A four-state model of the quadrupole moment Θ_xx of ozone, bounded by hand

Ozone, O₃, lies in the yz plane, with z pointing from O along the bisector of its two equal bonds. It has O–O′ = 1.25 Å and ∠O′OO′ = 118°. Take the Coulomb Hamiltonian Ĥ of 18 electrons (6 more are frozen) in 11 orbitals: 3a₁² 2b₂² 4a₁² 5a₁² 3b₂² 1b₁² 4b₂² 6a₁² 1a₂² of Hartree–Fock (RHF) in cc-pVDZ, and the lowest 2 of the 3 virtual combinations closest to the STO-3G space. A is the quadrupole moment Θ_xx, ½Σq(3x² − r²) over all charges q, about the centre of nuclear charge (in ea₀²).

Keep only the RHF determinant Φ and the normalized parts 1a₂² → 2b₁² of ĤΦ, 1b₁ → 2b₁ of AΦ and 1b₁² → 2b₁² of ĤΦ. In that order, rounding defines a finite model. With rows separated by semicolons, the energy above Φ's, in 0.01 Eh, is
H = [0, 18, 0, 15; 18, 47, −19, 11; 0, −19, 57, 9; 15, 11, 9, 88],
and A = 1.52 + 0.1B, with
B = [0, 0, 11, 0; 0, −5, 0, 0; 11, 0, 11, 11; 0, 0, 11, 21].
Enclose ⟨B⟩ in the lowest eigenvector ψ of H, whose eigenvalue is E₀. Bounds are rounded outwards.

The bounds on s² and 2sΔ, and the second proof's energy U, are rounded up before they are used. Widths and the percentage come from the printed numbers.

Without its first row and column, H has Gershgorin discs that start at 47 − 19 − 11 = 17, 57 − 19 − 9 = 29 and 88 − 11 − 9 = 68. By interlacing, its second eigenvalue is at least β = 17. The discs of B give −11 ≤ B ≤ 33. A trial vector with mean energy U and variance σ² is within an angle of ψ whose sine s obeys s² ≤ σ²/(σ² + (β − U)²). If B has mean b and variance Δ² in it, splitting ψ along and across it gives b − 2sΔ − s²(b + 11) ≤ ⟨B⟩ ≤ b + 2sΔ + s²(33 − b).

Φ itself has U = b = 0, σ² = 18² + 15² = 549 and Δ² = 11² = 121. So s² ≤ 549/(549 + 17²) ≈ 0.656, 2sΔ ≤ 17.9, and ⟨B⟩ lies in [−26, 40].

First-order perturbation theory gives (1, −18/47, 0/57, −15/88), and 20 times that rounds to v = (20, −8, 0, −3). Then v·v = 473, Hv = (−189, −49, 125, −52) and Bv = (0, 40, 187, −63), so U = −3232/473 ≈ −6.8330, σ² = 56451/473 − U² ≈ 72.657, b = −131/473 ≈ −0.277 and Δ² = 40538/473 − b² ≈ 85.63. So s² ≤ 72.657/(72.657 + 23.833²) ≈ 0.114, 2sΔ ≤ 6.25, and ⟨B⟩ lies in [−8, 10].

Correcting each entry but the first by its residual over H_ii − U gives (20, −8 + 103.7/53.8, −125/63.8, −3 + 72.5/94.8), and 5 times that rounds to v = (100, −30, −10, −11). Then v·v = 11121, Hv = (−705, 459, −99, 112) and Bv = (−110, 150, 869, −341), so U = −84512/11121 ≈ −7.59932, σ² = 730051/11121 − U² ≈ 7.8966, b = −20439/11121 ≈ −1.838 and Δ² = 906042/11121 − b² ≈ 78.09. So s² ≤ 7.8966/(7.8966 + 24.599²) ≈ 0.0129, 2sΔ ≤ 2.01, and ⟨B⟩ lies in [−4.0, 0.7].

A second proof needs no gap. If H + λB − L is positive, its mean in ψ gives λ⟨B⟩ ≥ L − E₀ ≥ L − U, with U = −7.599 from the last v. Each L is just under the lowest eigenvalue of H + λB, found numerically, at the best of 12 round λ of each sign. For λ = 0.2 and L = −8.091 that matrix is [8.091, 18, 2.2, 15; 18, 54.091, −19, 11; 2.2, −19, 67.291, 11.2; 15, 11, 11.2, 100.291]. Eliminating from the last row up, exactly but shown rounded, leaves [5.8475, 16.3548, 0.5249; 16.3548, 52.8845, −20.2284; 0.5249, −20.2284, 66.0402], then [5.8434, 16.5156; 16.5156, 46.6885], and finally 5.8434 − 16.5156²/46.6885 ≈ 0.001. All pivots are positive, so ⟨B⟩ ≥ (−8.091 + 7.599)/0.2 = −2.46.

For λ = −0.2 and L = −7.437 that matrix is [7.437, 18, −2.2, 15; 18, 55.437, −19, 11; −2.2, −19, 62.237, 6.8; 15, 11, 6.8, 91.237]. Eliminating from the last row up, exactly but shown rounded, leaves [4.9709, 16.1915, −3.318; 16.1915, 54.1108, −19.8198; −3.318, −19.8198, 61.7302], then [4.7926, 15.1262; 15.1262, 47.7472], and finally 4.7926 − 15.1262²/47.7472 ≈ 0.0006. All pivots are positive, so ⟨B⟩ ≤ (−7.437 + 7.599)/(−0.2) = −0.81.

The second proof's interval is 2.8 times narrower than the first proof's best. Together they put ⟨B⟩ in [−2.46, −0.81], and this model's ⟨A⟩ in [1.274, 1.439] ea₀². Diagonalization (uncertified) gives E₀ = −7.699, a second eigenvalue of 31.6 against β = 17, and ⟨B⟩ = −1.645, of whose size the width is 100%. With all ¹A₁ states of these orbitals, ⟨A⟩ would be 1.43; the bounds cover neither the truncation nor the rounding.